Sturmian bounds for HeH₁₄¹⁵⁺ as a centred octahedron with a larger concentric cube

Nucleus 1 (charge 2) is at the origin; nuclei 2–7 (charge 1) are 0.96 from the origin along ±x, ±y and ±z; nuclei 8–15 (charge 1) are 1.44 from the origin along (±1,±1,±1). They are held fixed. An electron in ℝ³, at distances r₁, …, r₁₅ from them, has H = −½Δ − 2/r₁ − 1/r₂ − … − 1/r₁₅ in atomic units. We enclose its ground energy E.

Bounds are rounded outwards (lower ones down, upper ones up), and the ratios Mv/v up for E's lower bound and down for its upper one. Gaps and percentages of −E come from the printed bounds.

The point group Oh makes the sites within {2–7} and {8–15} equivalent. The table gives the distances Rᵢⱼ, the potential of the other charges Zⱼ, and ⟨H⟩ (rounded up) in each nucleus's own 1s orbital. Distances, overlaps and matrices are shown rounded, but used unrounded.
site | to 1 | to 2–7 | to 8–15 | Σ Zⱼ/Rᵢⱼ | 1s energy
1 | – | 0.96 (×6) | 1.44 (×8) | 11.8 | −13.3
2 | 0.96 | 1.36 (×4), 1.92 | 1.18 (×4), 2.14 (×4) | 10.8 | −9.43
8 | 1.44 | 1.18 (×3), 2.14 (×3) | 1.66 (×3), 2.35 (×3), 2.88 | 8.75 | −8.26
Site 1 gives E ≤ −13.3, and merging all 16 units of charge gives E ≥ −128.

In the inner product of −½Δ + k²/2, k/rᵢ = Σₙ Pᵢₙ/n, where Pᵢₙ projects on the n² Sturmians of shell n about site i (hydrogen orbitals, all with exponent k). So H ≥ −k²/2 exactly when K = Σ ZᵢPᵢₙ/n is at most k (Birman–Schwinger). Past shell N, replacing 1/n by 1/(N+1) raises K and gives a lower bound on E, while replacing it by 0 gives an upper bound. As Σₙ Pᵢₙ = 1, either leaves a finite matrix.

For N = 1, K ≤ 8 + ½Σ ZᵢPᵢ₁, and that sum's nonzero eigenvalues are those of Mᵢⱼ = S(Rᵢⱼ)Zⱼ, with the overlap S(R) = (1+kR)e^(−kR). For a positive v, the top one lies between the least and greatest (Mv)ᵢ/vᵢ (Collatz–Wielandt). At k = 9.1, S(0.96) = 0.0016 and the rest are under 0.0005. With v = 1 the greatest ratio is 2.010. So K ≤ 8 + 2.010/2 ≤ 9.1, and E ≥ −41.405.
For the upper bound, K ≥ Σ ZᵢPᵢ₁. At k = 2.8, S(0.96) = 0.251, S(1.18) = 0.157, S(1.36) = 0.107, S(1.44) = 0.089, S(1.66) = 0.054, S(1.92) = 0.029, S(2.14) = 0.017, S(2.35) = 0.010 and S(2.88) = 0.0029. Here are M, with its columns summed over equivalent sites, and a v:
M | 1 | 2–7 | 8–15 | v | Mv/v
1 | 2 | 1.505 | 0.714 | 4 | 2.931
2 | 0.502 | 1.459 | 0.698 | 2 | 2.810
8 | 0.179 | 0.524 | 1.196 | 1 | 2.956
So K reaches 2.810 ≥ 2.8, and E ≤ −3.92.

More shells, with k tuned, give these bounds in interval arithmetic. Only functions invariant under Oh are needed, as the ground state is positive.
N | functions | tail 16/(N+1) | lower | upper | gap/(−E) | time
1 | 3 | 8 | −40.6 | −4.0 | 269% | 40 ms
2 | 8 | 16/3 | −22.3 | −6.6 | 116% | 40 ms
3 | 15 | 4 | −16.0 | −9.2 | 50% | 30 ms
4 | 25 | 16/5 | −14.2 | −11.2 | 22% | 40 ms
6 | 59 | 16/7 | −13.68 | −13.34 | 2.5% | 50 ms
8 | 114 | 16/9 | −13.621 | −13.538 | 0.61% | 60 ms
12 | 306 | 16/13 | −13.598 | −13.572 | 0.19% | 0.2 s
16 | 643 | 16/17 | −13.593 | −13.581 | 0.088% | 0.9 s
20 | 1164 | 16/21 | −13.5908 | −13.5850 | 0.043% | 3.7 s
From N = 12 to 20 the gap falls like N^−2.9. The upper bound passes site 1's −13.3 by N = 6. An uncertified Ritz calculation in 459 Gaussians gives −13.5875.

A cut only misprices the weight beyond it. Here, uncertified, are the N = 20 trial state's weights ⟨Pᵢₙ⟩ in percent, the Gaussians' ⟨1/rᵢ⟩ = −∂E/∂Zᵢ, and the same derivative of the N = 2 lower bound.
site | n=1 | 2 | 3 | 4 | 5 | 6 | 7 | n>7 | ⟨1/rᵢ⟩ | at N=2
1 | 50.8 | 36.5 | 11.0 | 1.4 | 0.1 | <0.1 | 0.1 | 0.1 | 2.29 | 6.60
2 | 3.2 | 14.7 | 33.0 | 33.7 | 12.4 | 1.4 | 0.4 | 1.2 | 1.02 | 2.21
8 | 0.3 | 2.2 | 10.4 | 26.0 | 33.0 | 19.5 | 5.1 | 3.5 | 0.693 | 2.20
So ⟨−½Δ⟩ ≈ −13.59 + 2×2.29 + 6×1.02 + 8×0.693 ≈ 2.7. Cutting only some sites from 16 shells to 2 drops the lower bound from −13.60 to −17.85 for {8–15} (31% of −E), −14.78 for {2–7} (8.7%) and −13.61 for {1} (0.074%).

Multiplying every length by t, at N = 16, with the nuclear repulsion U ≥ 79.21/t:
t | E | gap/(−E) | E + U at least
0.25 | [−39.2646, −39.2610] | 0.0092% | 277
0.5 | [−23.5547, −23.5499] | 0.020% | 134
0.75 | [−17.1150, −17.1079] | 0.042% | 88.4
1 | [−13.593, −13.581] | 0.088% | 65.6
1.25 | [−11.374, −11.357] | 0.15% | 51.9
1.5 | [−9.854, −9.829] | 0.25% | 42.9
2 | [−7.921, −7.871] | 0.64% | 31.6
E rises with t (Lieb–Simon), so each row's lower bound holds out to the next, starting from −128 at t = 0. That keeps E + U above He⁺'s −2 for all t ≤ 2.